The transverse-field Ising model on a square antiprism, at Γ = 4

With Pauli matrices on 8 sites, H = C − Γ Σ Xᵢ and C = Σ J ZᵢZⱼ over 16 bonds:
J = −1 on 1–2, 1–4, 1–5, 1–6, 2–3, 2–6, 2–7, 3–4, 3–7, 3–8, 4–5, 4–8, 5–6, 5–8, 6–7, 7–8
Bound the lowest energy E₀.

Bounds are rounded outwards (lower ones down, upper ones up), and the values g(b) are rounded down before they are summed. Errors come from the printed bounds.

C is least, −16, in 2 configurations, such as all up. So −16 − 8×4 = −48 ≤ E₀ ≤ −32, the energy with every X = 1. Give each site half of its bonds' energy, of size at most ½Σ|J|. Xᵢ anticommutes with that, so E₀ ≥ −8×√(4² + 2²) ≥ −35.778.

No off-diagonal element is positive, so E₀ ≥ min Hψ/ψ over configurations, for any ψ > 0 (Barta). Take ψ = r^(C/2) with r = 0.87. If flipping site i raises C by 2bᵢ, then Hψ/ψ = Σ g(bᵢ) with g(b) = −b/2 − 4×0.87ᵇ, which is at least −4.292 at b = 4, −4.028 at 2, −4 at 0, −4.285 at −2, −4.983 at −4. The worst configuration at each value of C:
C | configurations | down spins of the worst | Hψ/ψ
−16 | 2 | {} | 8g(4) ≥ −34.336
−8 | 16 | {1} | 3g(4) + 4g(2) + g(−4) ≥ −33.971
−4 | 56 | {1,5} | 2g(4) + 2g(2) + 2g(0) + 2g(−2) ≥ −33.21
0 | 90 | {1,3} | 4g(2) + 2g(0) + 2g(−4) ≥ −34.078
4 | 88 | {1,3,5} | g(2) + 3g(0) + 3g(−2) + g(−4) ≥ −33.866
8 | 4 | {1,3,5,7} | 8g(−2) ≥ −34.28
So Barta's bound is E₀ ≥ −34.336.

The eigenvector certifies −33.31700 ≤ E₀ ≤ −33.31699. It has mean X ≈ 0.94, and weight ≈ 0.078 on the 2 minima of C. Optimized Barta and Rayleigh bounds, with sizes counted after symmetry, and errors from that upper end relative to the 1.31699 that it gains below −32:
  log ψ ∝ C (1 parameter): −34.308 (75%) and −33.282 (2.7%)
  a weight per bond (2 parameters): −34.154 (64%) and −33.282 (2.7%)
  + ZᵢZⱼ at distance 2 (4 parameters): −33.465 (11%) and −33.31625 (0.056%)
  + any function of each bᵢ (6 parameters): −33.374 (4.3%) and −33.31690 (<0.01%)
Minimizing ⟨H⟩ subject only to ⟨O†O⟩ ≥ 0 needs no enumeration. It gives −33.387 (5.3%; 13 moments) with O spanned by 1 and single Paulis, −33.387 (5.3%; 27 moments) with bond ZZ too and −33.31771 (0.055%; 150 moments, 0.2 s) with all bond strings.

The two simple lower bounds at other fields, each retuned:
Γ | anticommutation ≥ | r | Barta ≥ | E₀ ≤
0.25 | −16.13 | 0.43 | −16.07 | −16.06
1 | −17.89 | 0.62 | −17.19 | −17.00
3 | −28.85 | 0.826 | −27.18 | −26.05
10 | −81.59 | 0.9489 | −80.86 | −80.43